Anisotropic chiral Rabi model: bounds on ⟨a†a⟩

A doublet (σz = ±1, σ₊ = σ₋† = |↑⟩⟨↓|) couples to untruncated oscillators a and b. In units of a's quantum,
H = a†a + 0.5b†b + 0.25σz + 1.5(aσ₊ + a†σ₋) + (b†σ₊ + bσ₋).
Enclose ⟨a†a⟩ in the lowest of the states that H connects to |0,0,↓⟩ (no quanta in a, none in b).

Bounds are rounded outwards (lower ones down, upper ones up), and pivots are rounded down. Widths come from the printed numbers.

aσ₊ annihilates |0,0,↓⟩, and b†σ₊ and a†σ₋ alternately generate |0,0,↓⟩, |0,1,↑⟩, |1,1,↓⟩, |1,2,↑⟩, |2,2,↓⟩, …. In this chain d(n) = ⟨n|H|n⟩ and β(n) = ⟨n−1|H|n⟩², counting sites from 0.
|j,j,↓⟩: d(2j) = j + 0.5j − 0.25 = 1.5j − 0.25, β(2j) = 2.25j.
|j,j+1,↑⟩: d(2j+1) = j + 0.5(j+1) + 0.25 = 1.5j + 0.75, β(2j+1) = j+1.
Thus d = −0.25, 0.75, 1.25, 2.25, 2.75, 3.75, 4.25, 5.25, … and β = 0, 1, 2.25, 2, 4.5, 3, 6.75, 4, ….

The lowest state is a trial state for H + εa†a, whose lowest level therefore obeys E(ε) ≤ E(0) + ε⟨a†a⟩. So E(0) is needed from above, and E(±ε) from below. The state ψ = (87, −100, 85, −52, 33, −15, 8, −3, 1) has Σψ² = 28886 and Σdψ² = −1892.25 + 7500 + 9031.25 + 6084 + 2994.75 + 843.75 + 272 + 47.25 + 5.75 = 24886.5, and the links subtract 2(8700√1 + 8500√2.25 + 4420√2 + 1716√4.5 + 495√3 + 120√6.75 + 24√4 + 3√9) ≥ 65134.2, so ⟨H⟩ ≤ (24886.5 − 65134.2)/28886 ≤ −1.3933. Its own value of a†a, (7225 + 2704 + 2178 + 450 + 192 + 27 + 4)/28886 ≈ 0.442, is no bound.

For ε = 0.05, d(2j) = 1.55j − 0.25 and d(2j+1) = 1.55j + 0.75. For any weight q > 0, a link can lower the energy by at most qψ(n)² + (β/q)ψ(n−1)², by a completed square. So H ≥ diag R, with R(n) = d(n) − q(n) − β(n+1)/q(n+1) and q(0) = 0. The weights q(2j) = 1.25j and q(2j+1) = j+1 give
R(2j) = 1.55j − 0.25 − 1.25j − 1 = 0.3j − 1.25,
R(2j+1) = 1.55j + 0.75 − (j+1) − 1.8 = 0.55j − 2.05.
Beyond site 8, R(n) ≥ R(9) = 0.15 ≥ x = −1.3724, so there the pivots of H − x, eliminated inwards by p(n) = d(n) − x − β(n+1)/p(n+1), are at least q(n). From q(9) = 5, rounding down:
p(8): 7.3224 − 5/5 → 6.3224
p(7): 6.7724 − 9/6.3224 → 5.3488
p(6): 5.7724 − 4/5.3488 → 5.0245
p(5): 5.2224 − 6.75/5.0245 → 3.8789
p(4): 4.2224 − 3/3.8789 → 3.4489
p(3): 3.6724 − 4.5/3.4489 → 2.3676
p(2): 2.6724 − 2/2.3676 → 1.8276
p(1): 2.1224 − 2.25/1.8276 → 0.8912
p(0): 1.1224 − 1/0.8912 → 0.0003
All are positive, so E(0.05) ≥ −1.3724.

For ε = −0.05, d(2j) = 1.45j − 0.25 and d(2j+1) = 1.45j + 0.75. The same q gives R(2j) = 0.2j − 1.25 and R(2j+1) = 0.45j − 2.05. Beyond site 8, R(n) ≥ R(9) = −0.25 ≥ x = −1.4165, and from q(9) = 5:
p(8): 6.9665 − 5/5 → 5.9665
p(7): 6.5165 − 9/5.9665 → 5.008
p(6): 5.5165 − 4/5.008 → 4.7177
p(5): 5.0665 − 6.75/4.7177 → 3.6357
p(4): 4.0665 − 3/3.6357 → 3.2413
p(3): 3.6165 − 4.5/3.2413 → 2.2281
p(2): 2.6165 − 2/2.2281 → 1.7188
p(1): 2.1665 − 2.25/1.7188 → 0.8574
p(0): 1.1665 − 1/0.8574 → 0.0001
So E(−0.05) ≥ −1.4165.

Hence ⟨a†a⟩ ≥ (−1.3724 + 1.3933)/0.05 = 0.418 and ⟨a†a⟩ ≤ (−1.3933 + 1.4165)/0.05 = 0.464. With more digits in the energies, and ⟨a†a⟩ ≈ 0.441 as the scale:
last site kept | ε | lower | upper | width/⟨a†a⟩
4 | ±0.1 | 0.10 | 0.79 | 1.6
4 | ±0.01 | −2.64 | 3.53 | 14
4 | ±0.001 | −30.3 | 31.2 | 139
8 | ±0.1 | 0.407 | 0.481 | 0.17
8 | ±0.01 | 0.430 | 0.452 | 0.050
8 | ±0.001 | 0.37 | 0.51 | 0.32
14 | ±0.1 | 0.407 | 0.480 | 0.17
14 | ±0.01 | 0.4371 | 0.4443 | 0.016
14 | ±0.001 | 0.44031 | 0.44103 | 0.0016

The curvature −E″(0) ≈ 0.71 adds about 0.71|ε| to the width at small ε, while errors in the energies are divided by |ε|. From the row with last site 14 and ε = ±0.001, 0.44031 ≤ ⟨a†a⟩ ≤ 0.44103.